Stark shift of (bromomethyl)cyclopropane at 40 kV/cm

Treat (bromomethyl)cyclopropane (SMILES BrCC1CC1), with the dihedral Br–C–C–H near 65°, as a rigid rotor with principal axes a, b and c, ignoring nuclear spin and any torsion or inversion (whose tunnelling can average away a component of a real dipole). Its calculated dipole (B3LYP/def2-SVPD) is 2.25 D along the a axis, 0.76 D along the b axis and 0.1 D along the c axis. With no angular momentum about the field, a state is a function of the field's direction n = (x, y, z) in the frame (a, b, c). In GHz, with its rounded rotational constants, a coupling of 0.5034 per D·kV/cm and L = −i n×∇ on the unit sphere,

H = 11.3 L_x² + 1.34 L_y² + 1.26 L_z² − 45.3x − 15.3y − 2z.

Bound its lowest eigenvalue E, and how well 40 kV/cm orients the dipole. All claims are about this model, not about experiment.

Bounds, including derived ones and any figure marked "at least", are rounded outwards (lower ones down, upper ones up), and the field term's minimum is rounded down. Gaps and percentages come from the printed bounds.

The field term alone gives E ≥ −47.8559. To use the kinetic energy, take Barta's bound E ≥ min Hψ/ψ with ψ = exp(k·n). The linear part of this local energy is (2.6k_x − 45.3)x + (12.56k_y − 15.3)y + (12.64k_z − 2)z, and the rest is −11.3(n×k)_x² − 1.34(n×k)_y² − 1.26(n×k)_z². Cancelling the linear part, with k ≈ (17.4, 1.22, 0.158), proves E ≥ −424, worse than before. The better choice k = (3.5, 0.64, 0.084) has

Hψ/ψ ≈ −36.2x − 7.2616y − 0.9382z − 0.5256x² + 5.6448xy + 0.7879xz − 15.5147y² + 1.215yz − 21.0435z².

Add 21.112(x² + y² + z² − 1), which is zero, and complete the squares:

20.59(x + 0.1371y + 0.01914z − 0.8792)² + 5.21(y + 0.1062z − 0.2206)² + 0.002187(z − 0.3005)² − 37.2796.

Done in exact fractions, this gives E ≥ −37.280.

From above, k = (3.96, 0.72, 0.09) has |⟨n⟩| = coth 2|k| − 1/(2|k|) = 0.8758052, with |k| = 4.025928, and energy (0.8758052/4.025928)(1.3·3.96² + 6.28·0.72² + 6.32·0.09² − 45.3·3.96 − 15.3·0.72 − 2·0.09). Hence E ≤ −36.305.

For a convergent ladder, keep the spherical harmonics up to J, and within the rest replace the field term by its minimum, about −47.8559. That lowers H and leaves only shell J + 1 coupled; higher shells lie above 1.26(J + 2)(J + 3) − 47.8559. At J = 0 the coupled levels solve E = −45.3²/[3(−45.26 − E)] − 15.3²/[3(−35.30 − E)] − 2²/[3(−35.22 − E)], and the bound is the least of all these.

J | lower | Ritz (upper) | gap/|E| | time
0 | −58 | 0 | 160% | 4 ms
1 | −54 | −25 | 80% | 7 ms
2 | −47 | −33 | 39% | 5 ms
3 | −39.2 | −35.7 | 9.6% | 6 ms
4 | −36.49 | −36.24 | 0.69% | 8 ms
5 | −36.334 | −36.318 | 0.044% | 9 ms
6 | −36.32611 | −36.32543 | 0.0019% | 10 ms
7 | −36.325837 | −36.325814 | 6.3×10⁻⁵% | 10 ms
8 | −36.325830 | −36.325828 | 5.5×10⁻⁶% | 20 ms

So the exponentials miss E by 2.6% from below and 0.057% from above, and the ladder passes them at J = 4 and J = 5. Second-order perturbation theory, −(45.3²/2.6 + 15.3²/12.56 + 2²/12.64)/3 = −269, is too low by at least 230. Harmonic libration about the field, with quanta 10.99 and 15.07, gives half their sum less 47.8559, or −34.83, too high by at least 1.4. Taken alone, the dipole along a gives [−35.109, −35.108], the dipole along b gives [−5.0850, −5.0849] and the dipole along c gives [−0.10503, −0.10502]; their sum is too low by at least 3.9.

E is concave in the field, and its slope against the relative field is −√(45.3² + 15.3² + 2²)⟨cos⟩, for the angle between dipole and field. At 39.6 and 40.4 kV/cm it is at least −35.91139 and −36.74059, against at most −36.32582 midway. So (−35.91139 + 36.32582)/0.01 ≤ √(45.3² + 15.3² + 2²)⟨cos⟩ ≤ (−36.32582 + 36.74059)/0.01, and for (bromomethyl)cyclopropane ⟨cos⟩ lies in [0.86599, 0.86671]. The last Ritz state has ⟨n⟩ = (0.861, 0.157, 0.02), uncertified, for a dipole along (0.947, 0.32, 0.042). The next eigenvalue of this H, 2.6 above E without a field, lies in [−19.92060, −19.92054] by the last row's matrices, which is 16.4052 to 16.4053 above it.

Gaps and ratios use the printed bounds unless stated. Intermediate decimals and uncertified values are each rounded from full precision, but the libration estimate uses the printed ones. The comparisons with E use the table's best bounds, which are tighter than the worked exponentials'.